A Schur complement for the quantum Fredrickson–Andersen model on a star with five arms

The bonds ⟨ij⟩ are 1–2, 1–3, 1–4, 1–5, 1–6. Each site is 0 or 1 (excited, at energy δ), and at least one is excited. A site flips with amplitude −g times its number of excited neighbours. Enclose the lowest eigenvalue E₀ for
  (a) g = 1; δ = 4 on site 1 and −4 elsewhere
  (b) g = 1; δ = 8
  (c) g = 1; δ = −4

Bounds, including intermediate ones, are rounded outwards (lower ones down, upper ones up). Percentages come from the rounded numbers as printed.

(a) No off-diagonal element is positive, so by Perron–Frobenius some ground state is nonnegative and has every symmetry. Up to the site permutations (2 3 4 5 6) and (2 3), the amplitudes (with their weights) are ψ₁ on 100000 (1), ψ₂ on 010000 (5), ψ₃ on 110000 (5), ψ₄ on 011000 (10), ψ₅ on 111000 (10), ψ₆ on 011100 (10), ψ₇ on 111100 (10), ψ₈ on 011110 (5), ψ₉ on 111110 (5), ψ₁₀ on 011111 (1), ψ₁₁ on 111111 (1). The weight w counts the configurations that share an amplitude. H is symmetric for the squared norm Σ wψ², and ⟨H⟩ = Σ wψ(Hψ)/Σ wψ². On the amplitudes, H acts as
  (Hψ)₁ = 4ψ₁ − 5ψ₃
  (Hψ)₂ = −4ψ₂ − ψ₃
  (Hψ)₃ = −ψ₁ − ψ₂ − 4ψ₅
  (Hψ)₄ = −8ψ₄ − 2ψ₅
  (Hψ)₅ = −2ψ₃ − 2ψ₄ − 4ψ₅ − 3ψ₇
  (Hψ)₆ = −12ψ₆ − 3ψ₇
  (Hψ)₇ = −3ψ₅ − 3ψ₆ − 8ψ₇ − 2ψ₉
  (Hψ)₈ = −16ψ₈ − 4ψ₉
  (Hψ)₉ = −4ψ₇ − 4ψ₈ − 12ψ₉ − ψ₁₁
  (Hψ)₁₀ = −20ψ₁₀ − 5ψ₁₁
  (Hψ)₁₁ = −5ψ₉ − 5ψ₁₀ − 16ψ₁₁

Single out ψ₁₀, which has the lowest diagonal entry. Call its index a, and write Hₐₖ for the coefficient of ψₖ in (Hψ)ₐ. The block Q of the other amplitudes has no positive off-diagonal element. So for any positive vector u, it exceeds the diagonal matrix of the ratios dₖ = (Qu)ₖ/uₖ by a sum of squares. Eliminating those amplitudes then proves H ≥ E, if E is below every dₖ and Σₖ HₐₖHₖₐ/(dₖ − E) ≤ Hₐₐ − E. With u = (1, …, 1) the ratios are −1, −5, −6, −10, −11, −15, −16, −20, −21, −21, and E = −25.57 passes:
  25/(−21 + 25.57) ≤ 5.4705 ≤ −20 + 25.57 = 5.57.

With u = (1, 1, 1, 1, 1, 1, 1, 2, 2, 9) the ratios are −1, −5, −6, −10, −11, −15, −18, −20, −45/2, −154/9, and E = −23.77 passes:
  25/(−154/9 + 23.77) ≤ 3.7544 ≤ −20 + 23.77 = 3.77.

For an upper bound, ψ = (0, 0, 0, 0, 0, 0, 0, 1, 2, 24, 17) has Hψ = (0, 0, 0, 0, 0, 0, −4, −24, −45, −565, −402) and ⟨H⟩ = (−120 − 450 − 13560 − 6834)/(5 + 20 + 576 + 289) ≤ −23.5550. Second-order perturbation theory, Hₐₐ − Σₖ HₐₖHₖₐ/(Hₖₖ − Hₐₐ), gives −20 − 25/4 = −26.25, provably too low.

Hence −23.77 ≤ E₀ ≤ −23.5550, a gap of 6.0% of the trial energy's depth below the best unsymmetrized configuration (at −20). Numerically (uncertified) E₀ ≈ −23.5683, so the lower bound has 94% of the slack.

(b) Now
  (Hψ)₁ = 8ψ₁ − 5ψ₃
  (Hψ)₂ = 8ψ₂ − ψ₃
  (Hψ)₃ = −ψ₁ − ψ₂ + 16ψ₃ − 4ψ₅
  (Hψ)₄ = 16ψ₄ − 2ψ₅
  (Hψ)₅ = −2ψ₃ − 2ψ₄ + 24ψ₅ − 3ψ₇
  (Hψ)₆ = 24ψ₆ − 3ψ₇
  (Hψ)₇ = −3ψ₅ − 3ψ₆ + 32ψ₇ − 2ψ₉
  (Hψ)₈ = 32ψ₈ − 4ψ₉
  (Hψ)₉ = −4ψ₇ − 4ψ₈ + 40ψ₉ − ψ₁₁
  (Hψ)₁₀ = 40ψ₁₀ − 5ψ₁₁
  (Hψ)₁₁ = −5ψ₉ − 5ψ₁₀ + 48ψ₁₁

Single out ψ₁. With u = (7, 5, 1, 1, 1, 1, 1, 1, 1, 1) the ratios are 51/7, 69/5, 14, 9, 21, 24, 28, 31, 35, 38, and E = 7.23 passes:
  5/(69/5 − 7.23) ≤ 0.7611 ≤ 8 − 7.23 = 0.77.

For an upper bound, ψ = (14, 3, 2, 0, 0, 0, 0, 0, 0, 0, 0) has Hψ = (102, 22, 15, 0, −4, 0, 0, 0, 0, 0, 0) and ⟨H⟩ = (1428 + 330 + 150)/(196 + 45 + 20) = 212/29 ≤ 7.3104. Ignoring the degeneracy H₁₁ = H₂₂, second-order perturbation theory gives 8 − 5/8 = 7.375, provably too high.

Hence 7.23 ≤ E₀ ≤ 7.3104, a gap of 12% of the trial energy's depth below the best unsymmetrized configuration (at 8). Numerically E₀ ≈ 7.2706, so the lower bound has 50% of the slack.

(c) Now
  (Hψ)₁ = −4ψ₁ − 5ψ₃
  (Hψ)₂ = −4ψ₂ − ψ₃
  (Hψ)₃ = −ψ₁ − ψ₂ − 8ψ₃ − 4ψ₅
  (Hψ)₄ = −8ψ₄ − 2ψ₅
  (Hψ)₅ = −2ψ₃ − 2ψ₄ − 12ψ₅ − 3ψ₇
  (Hψ)₆ = −12ψ₆ − 3ψ₇
  (Hψ)₇ = −3ψ₅ − 3ψ₆ − 16ψ₇ − 2ψ₉
  (Hψ)₈ = −16ψ₈ − 4ψ₉
  (Hψ)₉ = −4ψ₇ − 4ψ₈ − 20ψ₉ − ψ₁₁
  (Hψ)₁₀ = −20ψ₁₀ − 5ψ₁₁
  (Hψ)₁₁ = −5ψ₉ − 5ψ₁₀ − 24ψ₁₁

Single out ψ₁₁. With u = (1, 1, 1, 1, 1, 1, 1, 1, 2, 5) the ratios are −9, −5, −14, −10, −19, −15, −26, −24, −24, −20, and E = −28.23 passes:
  5/(−24 + 28.23) + 25/(−20 + 28.23) ≤ 4.2198 ≤ −24 + 28.23 = 4.23.

For an upper bound, ψ = (0, 0, 0, 0, 0, 0, 1, 2, 5, 18, 29) has Hψ = (0, 0, 0, 0, −3, −3, −26, −52, −141, −505, −811) and ⟨H⟩ = (−260 − 520 − 3525 − 9090 − 23519)/(10 + 20 + 125 + 324 + 841) ≤ −27.9651. Second-order perturbation theory gives −24 − 5/4 − 25/4 = −31.5, provably too low.

Hence −28.23 ≤ E₀ ≤ −27.9651, a gap of 6.7% of the trial energy's depth below the best unsymmetrized configuration (at −24). Numerically E₀ ≈ −27.9796, so the lower bound has 95% of the slack.